Local energies for hard-core bosons on a graph of six sites and nine bonds

The bonds ⟨ij⟩ are 1–2, 1–3, 2–4, 2–5, 2–6, 3–4, 3–5, 3–6, 5–6. N bosons, at most one to a site, have H = Σ [V nᵢnⱼ − t(bᵢ†bⱼ + bⱼ†bᵢ)]. Enclose the lowest eigenvalue E₀ for
  (a) N = 2; t = 3; V = 4
  (b) N = 2; t = 1 on 5–6 and 3 elsewhere; V = 2 on 5–6, −2 on 1–2, 1–3, 2–4, 3–4 and 6 elsewhere
  (c) N = 2; t = 3; V = −1

Bounds are rounded outwards (lower ones down, upper ones up). Percentages come from the rounded numbers as printed.

(a) No off-diagonal element is positive, so by Perron–Frobenius some ground state is nonnegative and has every symmetry. Up to the site permutations (1 4), (2 3) and (5 6), the amplitudes (with their weights) are ψ₁ on 110000 (4), ψ₂ on 100100 (1), ψ₃ on 100010 (4), ψ₄ on 011000 (1), ψ₅ on 010010 (4), ψ₆ on 000011 (1). The weight w counts the configurations that share an amplitude. H is symmetric for the squared norm Σ wψ², and ⟨H⟩ = Σ wψ(Hψ)/Σ wψ². On the amplitudes, H acts as
  (Hψ)₁ = 4ψ₁ − 3ψ₂ − 6ψ₃ − 3ψ₄
  (Hψ)₂ = −12ψ₁
  (Hψ)₃ = −6ψ₁ − 3ψ₃ − 6ψ₅
  (Hψ)₄ = −12ψ₁ − 12ψ₅
  (Hψ)₅ = −6ψ₃ − 3ψ₄ + ψ₅ − 3ψ₆
  (Hψ)₆ = −12ψ₅ + 4ψ₆
The row sums are −8, −12, −15, −24, −11, −8, so E₀ ≥ −24 (Gershgorin).

For any positive ψ, the lowest level is a weighted average of the entry-by-entry ratios Hψ/ψ, as the overlap of ψ with that nonnegative ground state shows. So the least ratio is a lower bound (Barta), while ⟨H⟩ is an upper bound. ψ = (3, 3, 4, 6, 4, 3) gives Hψ = (−39, −36, −54, −84, −47, −36), with ratios −13, −12, −13.5, −14, −11.75, −12. The least gives E₀ ≥ −14, and ⟨H⟩ = (−468 − 108 − 864 − 504 − 752 − 108)/(36 + 9 + 64 + 36 + 64 + 9) = −1402/109 ≤ −12.8623.

ψ = (6, 6, 8, 12, 7, 5) gives Hψ = (−78, −72, −102, −156, −92, −64), with ratios of about −13, −12, −12.75, −13, −13.14, −12.8. The least gives E₀ ≥ −92/7 ≥ −13.1429, and ⟨H⟩ = (−1872 − 432 − 3264 − 1872 − 2576 − 320)/(144 + 36 + 256 + 144 + 196 + 25) ≤ −12.9038.

ψ = (31, 29, 41, 63, 37, 27) gives Hψ = (−398, −372, −531, −816, −479, −336), with ratios of about −12.84, −12.83, −12.95, −12.95, −12.95, −12.44. The least gives E₀ ≥ −272/21 ≥ −12.9524, and ⟨H⟩ = (−49352 − 10788 − 87084 − 51408 − 70892 − 9072)/(3844 + 841 + 6724 + 3969 + 5476 + 729) ≤ −12.9081.

Hence −12.9524 ≤ E₀ ≤ −12.9081, a gap of 0.34% of the trial energy's depth below the best unsymmetrized configuration (at 0). Numerically (uncertified) E₀ ≈ −12.9087, so the lower bound has 99% of the slack.

(b) Now
  (Hψ)₁ = −2ψ₁ − 3ψ₂ − 6ψ₃ − 3ψ₄
  (Hψ)₂ = −12ψ₁
  (Hψ)₃ = −6ψ₁ − ψ₃ − 6ψ₅
  (Hψ)₄ = −12ψ₁ − 12ψ₅
  (Hψ)₅ = −6ψ₃ − 3ψ₄ + 5ψ₅ − 3ψ₆
  (Hψ)₆ = −12ψ₅ + 2ψ₆
The row sums are −14, −12, −13, −24, −7, −10, so E₀ ≥ −24.

ψ = (4, 4, 3, 5, 2, 2) gives Hψ = (−53, −48, −39, −72, −29, −20), with ratios −13.25, −12, −13, −14.4, −14.5, −10. The least gives E₀ ≥ −29/2 = −14.5, and ⟨H⟩ = (−848 − 192 − 468 − 360 − 232 − 40)/(64 + 16 + 36 + 25 + 16 + 4) = −2140/161 ≤ −13.2919.

ψ = (9, 8, 7, 13, 5, 4) gives Hψ = (−123, −108, −91, −168, −68, −52), with ratios of about −13.67, −13.5, −13, −12.92, −13.6, −13. The least gives E₀ ≥ −41/3 ≥ −13.6667, and ⟨H⟩ = (−4428 − 864 − 2548 − 2184 − 1360 − 208)/(324 + 64 + 196 + 169 + 100 + 16) ≤ −13.3394.

ψ = (63, 57, 47, 87, 34, 27) gives Hψ = (−840, −756, −629, −1164, −454, −354), with ratios of about −13.33, −13.26, −13.38, −13.38, −13.35, −13.11. The least gives E₀ ≥ −629/47 ≥ −13.3830, and ⟨H⟩ = (−211680 − 43092 − 118252 − 101268 − 61744 − 9558)/(15876 + 3249 + 8836 + 7569 + 4624 + 729) ≤ −13.3452.

Hence −13.3830 ≤ E₀ ≤ −13.3452, a gap of 0.33% of the trial energy's depth below the best unsymmetrized configuration (at −2). Numerically E₀ ≈ −13.3454, so the lower bound has over 99% of the slack.

(c) Now
  (Hψ)₁ = −ψ₁ − 3ψ₂ − 6ψ₃ − 3ψ₄
  (Hψ)₂ = −12ψ₁
  (Hψ)₃ = −6ψ₁ − 3ψ₃ − 6ψ₅
  (Hψ)₄ = −12ψ₁ − 12ψ₅
  (Hψ)₅ = −6ψ₃ − 3ψ₄ − 4ψ₅ − 3ψ₆
  (Hψ)₆ = −12ψ₅ − ψ₆
The row sums are −13, −12, −15, −24, −16, −13, so E₀ ≥ −24.

ψ = (3, 3, 3, 5, 4, 3) gives Hψ = (−45, −36, −51, −84, −58, −51), with ratios −15, −12, −17, −16.8, −14.5, −17. The least gives E₀ ≥ −17, and ⟨H⟩ = (−540 − 108 − 612 − 420 − 928 − 153)/(36 + 9 + 36 + 25 + 64 + 9) = −2761/179 ≤ −15.4245.

ψ = (9, 7, 10, 16, 12, 10) gives Hψ = (−138, −108, −156, −252, −186, −154), with ratios of about −15.33, −15.43, −15.6, −15.75, −15.5, −15.4. The least gives E₀ ≥ −63/4 = −15.75, and ⟨H⟩ = (−4968 − 756 − 6240 − 4032 − 8928 − 1540)/(324 + 49 + 400 + 256 + 576 + 100) ≤ −15.5214.

ψ = (49, 38, 55, 89, 66, 55) gives Hψ = (−760, −588, −855, −1380, −1026, −847), with ratios of about −15.51, −15.47, −15.55, −15.51, −15.55, −15.4. The least gives E₀ ≥ −171/11 ≥ −15.5455, and ⟨H⟩ = (−148960 − 22344 − 188100 − 122820 − 270864 − 46585)/(9604 + 1444 + 12100 + 7921 + 17424 + 3025) ≤ −15.5222.

Hence −15.5455 ≤ E₀ ≤ −15.5222, a gap of 0.16% of the trial energy's depth below the best unsymmetrized configuration (at −1). Numerically E₀ ≈ −15.5223, so the lower bound has over 99% of the slack.